Particular solutions in a convex pentagon

The vertices are A(0, 0), B(3, 0), C(3, 2), D(2, 2) and E(0, 1), anticlockwise. Enclose the lowest eigenvalues of the continuum −∇² with hard walls.

Bounds are rounded outwards (lower ones down, upper ones up), and the relative error ε is rounded up.

In polar coordinates about a corner, with θ = 0 on the next side and continuous across the polygon, write [ν] = J_ν(2.12r) sin νθ. If ν is a multiple of 180°/angle, this vanishes on both adjacent sides. The sum u of the terms below solves −∇²u = 2.12²u exactly, and is fitted to be small on the walls. Every fit starts from an accurate finite-element estimate of the level.

corner | angle | terms | r, θ at (2, 1) | value there
A | 90° | −0.45[2] − 0.84[4] | 2.236, 26.6° | −0.3499
B | 90° | 2.84[2] − 1.23[4] | 1.414, 45.0° | 1.3804
C | 90° | −1.11[2] + 0.18[4] | 1.414, 45.0° | −0.5395
D | 153.43° | 0.75[1.173] − 0.21[2.346] − 0.62[3.519] | 1.000, 63.4° | 0.4063
E | 116.57° | 0.34[1.544] − 0.34[3.088] − 0.39[4.633] | 2.000, 90.0° | 0.1011

side | u at its midpoint, corner by corner | proved bound on its size along the side
AB | 0.020 − 0.167 + 0.136 = −0.011 | 0.022
BC | −0.101 + 0.283 − 0.180 = 0.002 | 0.023
CD | 0.061 + 0.007 − 0.049 = 0.019 | 0.024
DE | −0.017 + 0.115 − 0.086 = 0.012 | 0.022
EA | −0.0646 + 0.2805 − 0.2016 = 0.0143 | 0.019

On the disc of radius 0.85 about (2, 1), the angular mean of u is 0.998 J₀(2.12r), whose square integrates to 0.998²π×0.85²(J₀² + J₁²), with J₀ = 0.339 and J₁ = 0.582 at the rim. So ‖u‖ ≥ 1.01. Then ε = (wall maximum)√area/‖u‖ ≤ 0.024√5/1.01 ≤ 0.054, and Moler–Payne puts a level between 2.12²/(1 ± ε), in [4.26, 4.76]. It is λ₁, since finite elements prove λ₂ ≥ 8.35. Longer sums, with the wavenumber refitted, give:

terms | relative error ε | lower | upper | time
16 | 0.012 | 4.46 | 4.58 | 0.1 s
24 | 0.00027 | 4.5216 | 4.5241 | 0.2 s
32 | 8.0×10⁻⁶ | 4.522798 | 4.522872 | 0.3 s
40 | 7.6×10⁻⁷ | 4.5228314 | 4.5228384 | 0.3 s

With one corner left out and all 32 terms placed at the others, ε is 0.020 without D (ν = 1.173), 0.0040 without E (ν = 1.544), 1.1×10⁻⁵ without C (ν = 2), 1.0×10⁻⁵ without A (ν = 2) and 8.0×10⁻⁶ without B (ν = 2).

Higher levels are enclosed in the same way, and numbered by finite-element bounds on their neighbours.

level | the one before ≤ | the next ≥ | ε, 40 terms | enclosure
2 | 4.53 | 13.0 | 4.3×10⁻⁶ | 8.421970 to 8.422043
3 | 8.43 | 13.7 | 8.5×10⁻⁶ | 13.19584 to 13.19607
4 | 13.2 | 19.3 | 1.1×10⁻⁵ | 13.92247 to 13.92278